Building a superpotential for an ion with a frozen exponential core, one function at a time

In the continuum in three dimensions, H = −½∇² + V(r) in atomic units, with V(r) = −6/r − 2(1/r + 3)e^(−6r). Bound the lowest level E with ℓ = 2 and with ℓ = 4 by factorizing H. Errors are relative to the binding energy.

Bounds are rounded outwards (lower ones down, upper ones up). Errors come from the printed numbers, unless stated otherwise.

For ℓ = 2 and any φ(r), let A = d/dr − 3/r + φ. On reduced radial functions H = ½A†A + L, where L = V + ½(φ′ + 6φ/r − φ²), so E ≥ inf L (Barta), as A†A ≥ 0. If the solution of Au = 0 has a finite norm and energy, it gives the upper bound ⟨L⟩. Maximizing inf L is a convex problem. Of 27 candidate terms, each step adds the one that does best and can be rounded and proved in interval arithmetic, with near ties going to the shorter formula. A few of the others, picked by rank, are compared with it, using unrounded and uncertified optima. The tables give each step's bounds, L at a few radii, and the time to round and prove the lower bound. Errors are measured from the middle of the node count's interval.

1. Alone, 1/(5 + r) leaves an error of 7.6%. Using e^(−0.2r) instead would make it 1.3 times as large, and using 1/√r instead would make it 2.6 times as large. With φ = 40/(3(5 + r)), L = −6/r + 40/(r(5 + r)) − 860/(9(5 + r)²) − 2e^(−6r)/r − 6e^(−6r) ≥ −2.17, tightest at r ≈ 1.5. Here u = r³ (5 + r)^(−40/3).
2. Adding r e^(−r²) removes 64% of the error. That gain would be 99% as large with r e^(−2r), 8.6% with a constant and under 1% with 1/(2 + r). With φ = 13.6/(5 + r) − 0.6r e^(−r²), L = −6/r + 40.8/(r(5 + r)) − 99.28/(5 + r)² − 2e^(−6r)/r − 6e^(−6r) − 2.1e^(−r²) + 0.6r²e^(−r²) + 8.16r e^(−r²)/(5 + r) − 0.18r²e^(−2r²) ≥ −2.072, tightest at r ≈ 0.80 and 1.8. Here u = r³ (5 + r)^(−13.6) exp(−0.3e^(−r²)).
3. Adding r e^(−r) removes 31% of the error. That gain would be 89% as large with r e^(−0.25r²), 29% with r/(25 + r²) and under 1% with 1/r. With φ = 17/(5 + r) − 0.5r e^(−r²) − 1.44r e^(−r), L = −6/r + 51/(r(5 + r)) − 153/(5 + r)² − 5.04e^(−r) + 0.72r e^(−r) + 24.48r e^(−r)/(5 + r) − 1.0368r²e^(−2r) − 2e^(−6r)/r − 6e^(−6r) − 1.75e^(−r²) + 0.5r²e^(−r²) + 8.5r e^(−r²)/(5 + r) − 0.72r²e^(−r(1 + r)) − 0.125r²e^(−2r²) ≥ −2.055, tightest at r ≈ 0.97 and 2.0.
4. Adding r/(0.25 + r²) removes 82% of the error. That gain would be 97% as large with r/√(1 + r²). With φ = 20/(5 + r) + 0.1r e^(−r²) − 1.46r e^(−r) − 20r/(21(0.25 + r²)), φ′ = −20/(5 + r)² + 0.1(1 − 2r²)e^(−r²) + 1.46(r − 1)e^(−r) + 80(1 + 2r)(2r − 1)/(21(1 + 4r²)²) and L ≥ −2.0231, tightest at r ≈ 0.69, 1.4 and 2.3.
5. Adding e^(−0.2r) removes 91% of the error. That gain would be 78% as large with r/√(25 + r²). With φ = 37.5/(5 + r) − 0.05r e^(−r²) − 0.491r e^(−r) − 0.352r/(0.25 + r²) − 4.52888e^(−0.2r), φ′ = −37.5/(5 + r)² + 0.05(2r² − 1)e^(−r²) + 0.491(r − 1)e^(−r) + 1.408(1 + 2r)(2r − 1)/(1 + 4r²)² + 0.905776e^(−0.2r) and L ≥ −2.01689, tightest at r ≈ 0.60, 1.2 and 1.9.

A validated node count gives −2.01626858 < E < −2.01626857.
step | lower | error | upper | error | L(0.5) | L(1.1) | L(1.6) | L(2.4) | L(4) | time
1 | −2.17 | 7.6% | −1.993 | 1.2% | −1.11 | −2.07 | −2.16 | −1.99 | −1.57 | 20 ms
2 | −2.072 | 2.8% | −2.000 | 0.81% | −1.912 | −2.043 | −2.059 | −2.003 | −1.592 | 50 ms
3 | −2.055 | 1.9% | −2.0136 | 0.13% | −1.362 | −2.044 | −2.036 | −2.041 | −1.818 | 80 ms
4 | −2.0231 | 0.34% | −2.01587 | 0.020% | −1.9490 | −2.0204 | −2.0223 | −2.0229 | −1.913 | 0.1 s
5 | −2.01689 | 0.031% | −2.0162645 | 0.00020% | −2.01245 | −2.01684 | −2.01676 | −2.01646 | −2.01540 | 0.2 s

Refitting without one term multiplies the final unrounded error by 24 (1/(5 + r)), 3.3 (r e^(−r²)), 41 (r e^(−r)), 14 (r/(0.25 + r²)) and 11 (e^(−0.2r)). At step 5 the dual optimum (uncertified), the lowest-energy distribution that these terms can't rule out, puts probabilities 0.052, 0.326, 0.527 and 0.095 at r ≈ 0.598, 1.14, 1.90 and 3.39. Its ⟨r⟩ ≈ 1.73 and ⟨V⟩ ≈ −4.09 compare with the true 1.73 and −4.09.

For ℓ = 4, L = V + ½(φ′ + 10φ/r − φ²).

1. Alone, e^(−0.05r) leaves an error of 6.0%. Using 1/(20 + r) instead would make it about the same, and using 1/√r instead would make it 1.8 times as large. With φ = 1.6e^(−0.05r), L = −6/r + 8e^(−0.05r)/r − 0.04e^(−0.05r) − 1.28e^(−0.1r) − 2e^(−6r)/r − 6e^(−6r) ≥ −0.763, tightest at r ≈ 4.7.
2. Adding r e^(−0.5r) removes 90% of the error. That gain would be 96% as large with r/(4 + r²). With φ = 1.8e^(−0.05r) − 0.499r e^(−0.5r), L = −6/r + 9e^(−0.05r)/r − 0.045e^(−0.05r) − 1.62e^(−0.1r) − 2.7445e^(−0.5r) + 0.12475r e^(−0.5r) + 0.8982r e^(−0.55r) − 0.1245005r²e^(−r) − 2e^(−6r)/r − 6e^(−6r) ≥ −0.7241, tightest at r ≈ 3.1 and 5.4.
3. Adding 1/(20 + r) removes 39% of the error. That gain would be 90% as large with r/√(400 + r²). With φ = −2e^(−0.05r) − 0.29r e^(−0.5r) + 72.01/(20 + r), φ′ = 0.1e^(−0.05r) + 0.145(r − 2)e^(−0.5r) − 72.01/(20 + r)² and L ≥ −0.7225, tightest at r ≈ 3.3 and 6.1.

A validated node count gives −0.7200080 < E < −0.7200079.
step | lower | error | upper | error | L(2) | L(3.2) | L(4.4) | L(6) | L(9) | time
1 | −0.763 | 6.0% | u ∉ L² | – | −0.465 | −0.708 | −0.761 | −0.744 | −0.646 | 20 ms
2 | −0.7241 | 0.57% | u ∉ L² | – | −0.6826 | −0.7240 | −0.7230 | −0.7229 | −0.6784 | 50 ms
3 | −0.7225 | 0.35% | −0.719921 | 0.012% | −0.6853 | −0.7224 | −0.7214 | −0.7223 | −0.7119 | 0.1 s

At step 2 the dual optimum (uncertified), the lowest-energy distribution that these terms can't rule out, puts probabilities 0.404 and 0.596 at r ≈ 3.04 and 5.52. Its ⟨r⟩ ≈ 4.52 and ⟨V⟩ ≈ −1.45 compare with the true 4.58 and −1.44.

These factorizations alone put the excitation energy between 1.2937 and 1.2970.